Six particles with a nuclear force without exchange: the lowest level of each permutation symmetry

Six particles of equal mass move in the three-dimensional continuum at zero total momentum, with H = Σpᵢ²/2m + Σv(rᵢⱼ) over 15 pairs and v(r) = −51.5 exp(−(r/1.6)²). Units are MeV and fm, with ħ²/m = 41.47. Functions of their positions are sorted by Young diagrams, from the symmetric [6] to the antisymmetric [1,1,1,1,1,1]. Bound the bottom E of the spectrum for each diagram with at most four columns (as spin and isospin require of nucleons). Which orderings follow?

Bounds are rounded outwards (lower ones down, upper ones up). Gaps come from the printed numbers.

Pairs. At zero total momentum H is the sum over pairs of ap² + v with a = 82.94/6 (Hall–Post), so an even pair is above that operator's lowest even level, and an odd pair above its lowest odd one (0 if there is none). These are at least −12.46 and 0. On average, even pairs outnumber odd ones by the diagram's content, Σ(column − row).
Stars. H is also half the sum, over each choice of a central particle, of the others moving independently around it in ap² + v with a = 41.47/5 (Lévy-Leblond). They must fill its levels as if each column of the diagram were one kind of fermion. Let Fₙ be the sum of the lowest n states; labels such as 1p count the levels within a partial wave. A column of length n then contributes [(6 − n)Fₙ + nFₙ₋₁]/2. The lowest states are at or above −19.21 (1s), −3.28 (1p ×3) and 0 (the continuum).
diagram | content | even, odd pairs | pairs: E ≥
[4,2] | 5 | 10, 5 | −124.6
[4,1,1] | 3 | 9, 6 | −112.2
[3,3] | 3 | 9, 6 | −112.2
[3,2,1] | 0 | 7.5, 7.5 | −93.5
[3,1,1,1] | −3 | 6, 9 | −74.8
[2,2,2] | −3 | 6, 9 | −74.8
[2,2,1,1] | −5 | 5, 10 | −62.3
[2,1,1,1,1] | −9 | 3, 12 | −37.4
[1,1,1,1,1,1] | −15 | 0, 15 | 0
Stars beat pairs for none of these; for [1,1,1,1,1,1] they give 3 F₅ ≥ −87.2.

Upper bounds come from one determinant for each column, a product that has exactly that symmetry because the columns fill nested sets of oscillator orbitals, the lowest being exp(−r²/2s), filled in the order x, y, z, xx, xy, xz, yy, …. With Q quanta, their internal kinetic energy is 41.47(Q + 7.5)/2s, and their potential energy is a sum of Talmi integrals Iₖ, the means of v in the densities r²ᵏ exp(−r²/2s). The gap to the best lower bound is relative to the size of the lower bound. Where no s binds, separated particles give 0.
diagram | Q | ⟨V⟩ | s | E ≤ | gap
[4,2] | 2 | (39/4)I₀ + (9/2)I₁ + (3/4)I₂ | 0.938 | −74.4 | 40%
[4,1,1] | 2 | 9I₀ + 6I₁ | 0.929 | −71.3 | 36%
[3,3] | 3 | (33/4)I₀ + (9/2)I₁ + (9/4)I₂ | 1.13 | −32.0 | 71%
[3,2,1] | 3 | 7I₀ + 7I₁ + I₂ | 1.11 | −26.6 | 72%
[3,1,1,1] | 3 | 6I₀ + 9I₁ | 1.1 | −22.2 | 70%
[2,2,2] | 4 | 5I₀ + 8I₁ + 2I₂ | – | 0 | –
[2,2,1,1] | 4 | (17/4)I₀ + (19/2)I₁ + (5/4)I₂ | – | 0 | –
[2,1,1,1,1] | 5 | (23/8)I₀ + (95/8)I₁ − (19/8)I₂ + (21/8)I₃ | – | 0 | –
[1,1,1,1,1,1] | 7 | (29/2)I₁ − 5I₂ + (11/2)I₃ | – | 0 | –

What follows. The bounds order 9 of the 36 pairs of diagrams: [4,2] and [4,1,1] are below [2,2,1,1], [2,1,1,1,1] and [1,1,1,1,1,1]; [3,3], [3,2,1] and [3,1,1,1] are below [1,1,1,1,1,1].